Ground state of a quantum graph with one independent loop and six Dirichlet ends

The wires are BD, BK, CE, CF, GI, GJ, HK, JL, DO, EO, JO, KO of length 1; AB, BC, EG, GH, DO, HO of length 2. On each, the Hamiltonian is −d²/dx². At an end marked O, ψ = 0. At the vertices A to L, ψ is continuous and its outgoing slopes add up to zero. Bound the lowest level λ₁.

Bounds are rounded outwards (lower ones down, upper ones up), and the tabulated energies are rounded up. Gaps come from the printed bounds.

The total length is 24, and cutting AB, CF, GI or JL would isolate a part from O, so rearrangement onto an interval with one free end gives λ₁ ≥ π²/2304 ≥ 0.00428.

The torsion function w solves −w″ = 1. Its vertex values, named after the vertices, obey Σ(own − neighbour's)/ℓ = Σℓ/2, summed over a vertex's wires, of lengths ℓ:

A − B = 2
−A + 6B − C − 2D − 2K = 6
−B + 5C − 2E − 2F = 4
−2B + 5D = 4
−2C + 5E − G = 4
−2C + 2F = 1
−E + 6G − H − 2I − 2J = 6
−G + 4H − 2K = 5
−2G + 2I = 1
−2G + 6J − 2L = 3
−2B − 2H + 6K = 3
−2J + 2L = 1

So (A, B, C, D, E, F, G, H, I, J, K, L) = (5025, 3741, 4349, 2010, 3048, 4670, 3974, 3096, 4295, 2629, 2600, 2950)/642.

wire | ℓ | w, with x from the first end | maximum | ∫w | ∫w²
AB | 2 | 1675/214 − x²/2 | 7.827 at A | 14.32 | 103.3
BC | 2 | 1247/214 + 473x/321 − x²/2 | 6.913 at x = 473/321 | 13.27 | 88.2
BD | 1 | 1247/214 − 235x/107 − x²/2 | 5.827 at B | 4.56 | 21.4
BK | 1 | 1247/214 − 410x/321 − x²/2 | 5.827 at B | 5.02 | 25.5
CE | 1 | 4349/642 − 490x/321 − x²/2 | 6.774 at C | 5.84 | 34.5
CF | 1 | 4349/642 + x − x²/2 | 7.274 at F | 7.11 | 50.5
EG | 2 | 508/107 + 1105x/642 − x²/2 | 6.229 at x = 1105/642 | 11.60 | 67.7
GH | 2 | 1987/321 + 203x/642 − x²/2 | 6.240 at x = 203/642 | 11.68 | 68.6
GI | 1 | 1987/321 + x − x²/2 | 6.690 at I | 6.52 | 42.6
GJ | 1 | 1987/321 − 512x/321 − x²/2 | 6.190 at G | 5.23 | 27.7
HK | 1 | 516/107 − 175x/642 − x²/2 | 4.822 at H | 4.52 | 20.5
JL | 1 | 2629/642 + x − x²/2 | 4.595 at L | 4.43 | 19.6
DO | 1 | 335/107 − 563x/214 − x²/2 | 3.131 at D | 1.65 | 3.5
DO | 2 | 335/107 − 121x/214 − x²/2 | 3.131 at D | 3.80 | 8.9
EO | 1 | 508/107 − 909x/214 − x²/2 | 4.748 at E | 2.46 | 7.9
HO | 2 | 516/107 − 151x/107 − x²/2 | 4.822 at H | 5.49 | 19.0
JO | 1 | 2629/642 − 1154x/321 − x²/2 | 4.095 at J | 2.13 | 5.9
KO | 1 | 1300/321 − 2279x/642 − x²/2 | 4.050 at K | 2.11 | 5.8

For a positive function, the least value of −w″/w is a lower bound (Barta), so λ₁ ≥ 1/max w ≥ 0.1277. As a trial state, w gives λ₁ ≤ ∫w/∫w² ≈ 111.7/621.1, at most 0.1799.

Grounding one more vertex (ψ = 0 there) gives a lowest level of at most λ₂. The new torsion function peaks at 6.373 for A, 5.773 for B, 5.761 for C, 6.453 for D, 6.675 for E, 6.666 for F, 7.025 for G, 307/46 for H, 7.431 for I, 7.513 for J, 6.091 for K and 7.681 for L. With C grounded it has A = 2437/423, B = 1591/423, D = 4874/2115, E = 3782/2115, F = 1/2, G = 2090/423, H = 8533/2115, I = 4603/846, J = 1468/423, K = 4369/1410, L = 3359/846 and peaks at A, so Barta gives λ₂ ≥ 0.173.

With more digits, the energy of w is 111.74/621.13 ≈ 0.1799, and its variance is 24/621.13 − 0.1799² ≈ 0.00628. Temple's inequality needs λ₂ above that energy, so 0.173 is of no use with w. Each further step solves −v″ = w and replaces w by v. The table gives its energy and variance, and Temple's bound both with λ₂ ≥ 0.173 and with λ₂ ≥ 0.308, which an exact count of levels proves.

step | upper | variance | lower, with 0.173 | with 0.308 | smaller gap/upper | time so far
1 | 0.1799 | 0.00628 | no bound | 0.1308 | 27% | 1 ms
2 | 0.17602064 | 0.00011623 | no bound | 0.17513 | 0.51% | 3 ms
3 | 0.175731 | 1.5×10⁻⁵ | no bound | 0.17561 | 0.069% | 5 ms
4 | 0.175666 | 3.9×10⁻⁶ | no bound | 0.175636 | 0.017% | 8 ms